The Hartree–Fock weight in chlorocarbene, from energy moments

Chlorocarbene, HCCl, lies in the yz plane, with z pointing from C to Cl and H on the +y side. It has C–H = 1.12 Å, C–Cl = 1.71 Å and ∠HCCl = 102°. Ĥ is the Coulomb Hamiltonian of 8 electrons (16 more are frozen) in 7 orbitals: 8a′² 9a′² 2a″² 10a′² of Hartree–Fock (RHF) in cc-pVDZ, and the span of their 3 most occupied MP2 natural virtuals. Its rounded integrals define a finite-basis problem, not the continuum one. Energies are in mEh, with totals counted from E(RHF) = −497.827 Eh. The Fock levels are 8a′ −602 (48% on Cl), 9a′ −515 (70% on Cl), 2a″ −508 (91% on Cl), 10a′ −386 (60% on C), 3a″ 208, 11a′ 360 (59% on C) and 12a′ 811. Percentages are uncertified weights of orbitals on atoms and, below, of vectors in excitations i → a of the RHF determinant (only the largest are listed).

ψ is the lowest of 260 ¹A′ states (in Cs), with energy E₀. Bound w = |⟨Φ|ψ⟩|², for the RHF determinant Φ, from its Lanczos coefficients a_k (diagonal) and b_k, which encode its energy moments, and a sharp floor under the second level. Bounds are rounded outwards. Widths are taken from the printed bounds; other table entries, intermediate steps and diagnostics use unrounded values.

As exceptions, (V/D)², the share of the variance and the share of the slack come from the printed numbers.

The second ¹A′ level (76% 10a′ → 11a′), rounded down, is β = 342. A verified Cholesky factorization of Ĥ − β plus a rank-one term proves that only ψ lies below it (this step needs the whole matrix, and is not timed below). So w is Φ's whole weight below 342. These are the heaviest excitations in ψ, each with the norm V and mean energy D of its part of ĤΦ, and the first-order weight (V/D)² (all uncertified):
excitation | coupling V | energy D | (V/D)² | weight in ψ
8a′ 2a″ → 3a″ 11a′ | 101 | 1174 | 0.0074 | 0.0046
2a″² → 3a″² | 75 | 1001 | 0.0056 | 0.0043
9a′ 2a″ → 3a″ 11a′ | 73 | 1100 | 0.0044 | 0.0029
8a′ 10a′ → 11a′ 12a′ | 100 | 1600 | 0.0039 | 0.0024
8a′² → 11a′² | 74 | 1257 | 0.0035 | 0.0020

Their V² make up 52% of the variance, b₁² = 266.46². With a₁ = 0, Cantelli's inequality gives w ≥ 342²/(342² + 266.46²) ≈ 0.622. Next, a₂ = 1695.49, so the Ritz values are 847.745 ∓ √(847.745² + 266.46²) = −40.89 and 1736.38. As E₀ is below the first, averaging (Ĥ − 1736.38)² in Φ gives w ≤ (266.46² + 1736.38²)/1777.27² ≈ 0.977 (Gauss). For the other side, the pivots of the Lanczos matrix minus β start from d₁ = −342, with d₂ = 1695.49 − 342 + 266.46²/342 = 1561.1. Closing the chain with a* = β + b₂²/d₂ = 342 + 580.44²/1561.1 = 557.8 makes β an eigenvalue, with the levels −58.8, 342 and 1970.1 (Gauss–Radau) and the lowest eigenvector (1, −0.2206, 0.2077). No spectrum with these moments has less weight below β (Chebyshev–Markov–Stieltjes), so w ≥ 1/(1 + 0.2206² + 0.2077²) ≈ 0.915.

Repeating this for 9 steps (4 ms to find a_k and b_k), the lowest levels also enclose E₀ (Lehmann, Ritz). The last column uses the uncertified w = 0.96659:
k | a_k | b_k | d_k | a* | E₀ ≥ | E₀ ≤ | w ≥ | w ≤ | width/(1 − w)
1 | 0 | 266 | −342 | 134 | −207.6 | 0 | 0.622 | 1 | 11
2 | 1695 | 580 | 1561 | 558 | −58.8 | −40.8 | 0.915 | 0.977 | 1.9
3 | 2496 | 1169 | 1938 | 1048 | −47.9 | −44.1 | 0.955 | 0.972 | 0.51
4 | 2524 | 1299 | 1477 | 1484 | −46.4 | −45.1 | 0.9629 | 0.9694 | 0.19
5 | 3302 | 1491 | 1818 | 1564 | −45.87 | −45.46 | 0.9655 | 0.9682 | 0.081
6 | 2748 | 1378 | 1184 | 1946 | −45.77 | −45.61 | 0.9661 | 0.9674 | 0.039
7 | 3055 | 1071 | 1109 | 1376 | −45.730 | −45.685 | 0.96645 | 0.96687 | 0.013
8 | 2377 | 1049 | 1001 | 1443 | −45.720 | −45.705 | 0.96654 | 0.96670 | 0.0048
9 | 2450 | 1119 | 1007 | 1584 | −45.7166 | −45.7122 | 0.966575 | 0.966628 | 0.0016

At k = 3, 68% of the slack is in the lower bound, whose spectrum puts 0.021 at 342. The true second level has 0.0016, and the heaviest excited levels have 0.0037 at 1251 (39% 8a′² → 11a′²), 0.0017 at 1574 (16% 10a′² → 12a′²) and 0.0049 at 1782 (21% 10a′² → 12a′²), uncertified. Lowering β to 148 or 32 would leave w ≥ 0.921 or 0.744. Knowing E₀ = −45.72 would give Eckart's w ≥ 342/387.72 ≈ 0.882, and Gordon's w ≤ 1/(1 + (45.72/266.46)²) ≈ 0.972, and then [0.9596, 0.9685] at k = 2, [0.9650, 0.9674] at k = 3 and [0.96616, 0.96691] at k = 4.

Varying C–Cl, with new orbitals each time:
C–Cl | b₁ | a₂ | b₂ | β | w ≥ (Cantelli) | w at k = 2 | w later | heaviest excitation
1.50 Å | 266 | 1790 | 588 | 340 | 0.620 | [0.921, 0.980] | [0.9657, 0.9692] at k = 5 | 0.60% 2a″² → 3a″²
1.71 Å | 266 | 1695 | 580 | 342 | 0.622 | [0.915, 0.977] | [0.9655, 0.9682] at k = 5 | 0.46% 8a′ 2a″ → 3a″ 11a′
2.00 Å | 260 | 1527 | 612 | 234 | 0.446 | [0.844, 0.974] | [0.9571, 0.9613] at k = 5 | 0.41% 9a′ 2a″ → 11a′ 3a″
2.30 Å | 246 | 1380 | 666 | 135 | 0.231 | [0.676, 0.972] | [0.9406, 0.9446] at k = 7 | 1.2% 9a′ 10a′ → 11a′²
2.70 Å | 230 | 1275 | 729 | 34 | 0.021 | [0.240, 0.971] | [0.8888, 0.8934] at k = 10 | 6.6% 10a′² → 11a′²